Bound states of a network with seven attractive vertices and three leads

The wires are AB, AD, BC, CE, CF, DF, EF of length 1; AF, DG, EH, GH of length 2. Half-infinite leads start at E (two of them) and F. A continuous ψ has the energy ∫ψ′² + Σαψ(vertex)², with α = −2 at B, C, D, E, F, G and H; α = 0 at A. Count the levels λ = −κ² below the continuum, and bound them.

Bounds on λ and κ are rounded outwards (lower ones down, upper ones up), and for the supersolution κ coth κℓ is rounded down and κ/sinh κℓ up. Percentages and factors come from the printed bounds, and are rounded up.

For given vertex values, named after the vertices, the least energy is approached with ψ linear on the wires and nearly constant on the leads:

5A²/2 + C² + D²/2 + E²/2 + 3F²/2 − G² − H² − 2AB − 2AD − AF − 2BC − 2CE − 2CF − 2DF − DG − 2EF − EH − GH
= −(G + D/2 + H/2)² − (3/4)(H − D/3 + 2E/3)² + (5/2)(A − 2B/5 − 2D/5 − F/5)² − (2/5)(B + 5C/2 + D + F/2)² + (7/2)(C + 2D/7 − 2E/7 − F/7)² + (23/42)(D + 5E/23 − 36F/23)² + (12/23)(E − 11F/6)² − (5/3)F².

With four negative squares, there are exactly four negative levels.

Cutting every wire at its midpoint lowers all levels, and forcing ψ = 0 at a vertex's neighbours raises the lowest. Either way, each attractive vertex is left at the centre of a star, whose κ solves one equation.

vertex | cut star | pinned star
B | κ[2 tanh(κ/2)] = 2, κ ≤ 1.544 | unbound: Σ1/ℓ = 2 ≥ 2
C | κ[3 tanh(κ/2)] = 2, κ ≤ 1.223 | unbound: Σ1/ℓ = 3 ≥ 2
D | κ[2 tanh(κ/2) + tanh(κ)] = 2, κ ≤ 1.107 | unbound: Σ1/ℓ = 5/2 ≥ 2
E | κ[2 + 2 tanh(κ/2) + tanh(κ)] = 2, κ ≤ 0.631 | unbound: Σ1/ℓ = 5/2 ≥ 2
F | κ[1 + 3 tanh(κ/2) + tanh(κ)] = 2, κ ≤ 0.743 | unbound: Σ1/ℓ = 7/2 ≥ 2
G, H | κ[2 tanh(κ)] = 2, κ ≤ 1.2 | κ[2 coth(2κ)] = 2, κ ≥ 0.957

So −2.39 ≤ λ₁ ≤ −0.915.

For given vertex values, the least energy plus κ²∫ψ² is a quadratic form. Its matrix Q has the diagonal α + κ×(leads) + Σκ coth κℓ and the off-diagonals −κ/sinh κℓ. At κ = 1.13, (κ coth κℓ, κ/sinh κℓ) is (1.393, 0.816) for ℓ = 1; (1.154, 0.239) for ℓ = 2. Rounded down and applied to (5, 15, 9, 7, 4, 4, 21, 20), Q gives

A: 3.940×5 − 0.816×(15 + 7) − 0.239×4 = 0.792
B: 0.786×15 − 0.816×(5 + 9) = 0.366
C: 2.179×9 − 0.816×(15 + 4 + 4) = 0.843
D: 1.940×7 − 0.816×(5 + 4) − 0.239×21 = 1.217
E: 4.200×4 − 0.816×(9 + 4) − 0.239×20 = 1.412
F: 4.463×4 − 0.239×5 − 0.816×(9 + 7 + 4) = 0.337
G: 0.308×21 − 0.239×(7 + 20) = 0.015
H: 0.308×20 − 0.239×(4 + 21) = 0.185

Such a positive vector with no negative row (a supersolution) makes Q positive semidefinite, so λ₁ ≥ −1.2769. In general Q has one negative pivot for each level below −κ². Take the pivots from A to H.

At κ = 1.119 they are 3.92, 0.602, 1.05, 1.65, 3.49, 2.18, 0.240, 0.0026, and at 1.118 the negative one is H's −0.0031, so −1.2522 ≤ λ₁ ≤ −1.2499.
At κ = 1.049 they are 3.77, 0.499, 0.620, 1.35, 2.60, −1.19, 0.212, 0.012, and at 1.048 the negative ones are F's −1.3 and H's −0.010, so −1.1005 ≤ λ₂ ≤ −1.0983.
At κ = 0.804 they are 3.28, 0.167, −3.23, 1.22, 3.03, 3.52, −0.359, 0.00061, and at 0.803 the negative ones are C's −3.3, G's −0.36 and H's −0.0023, so −0.6465 ≤ λ₃ ≤ −0.6448.
At κ = 0.263 they are 2.59, −0.331, 4.02, 0.328, 0.641, −0.541, −0.102, 0.076, and at 0.262 the negative ones are B's −0.33, F's −0.55, G's −0.12 and H's −0.14, so −0.06917 ≤ λ₄ ≤ −0.06864.

Against those upper bounds, κ² of the deepest cut stars overstates the binding energies by at most 91%, 37%, a factor of 2.3 and a factor of 21, and the supersolution, with κ set just above the numerical ground state's, overstates the first by at most 2.2%.

With R the inverse of the zero-energy form's matrix, changing one α by −1/Rᵥᵥ makes that form singular, and a level passes through zero.

vertex | α | Rᵥᵥ | the count becomes
A | 0 | 3/5 | 5 for α < −5/3
B | −2 | −7/2 | 3 for α ≥ −12/7 ≈ −1.71
C | −2 | 3/5 | 5 for α < −11/3
D | −2 | 11/10 | 5 for α < −32/11 ≈ −2.91
E | −2 | −1/10 | 3 for α ≥ 8
F | −2 | −3/5 | 3 for α ≥ −1/3
G | −2 | −1/10 | 3 for α ≥ 8
H | −2 | −1/2 | 3 for α ≥ 0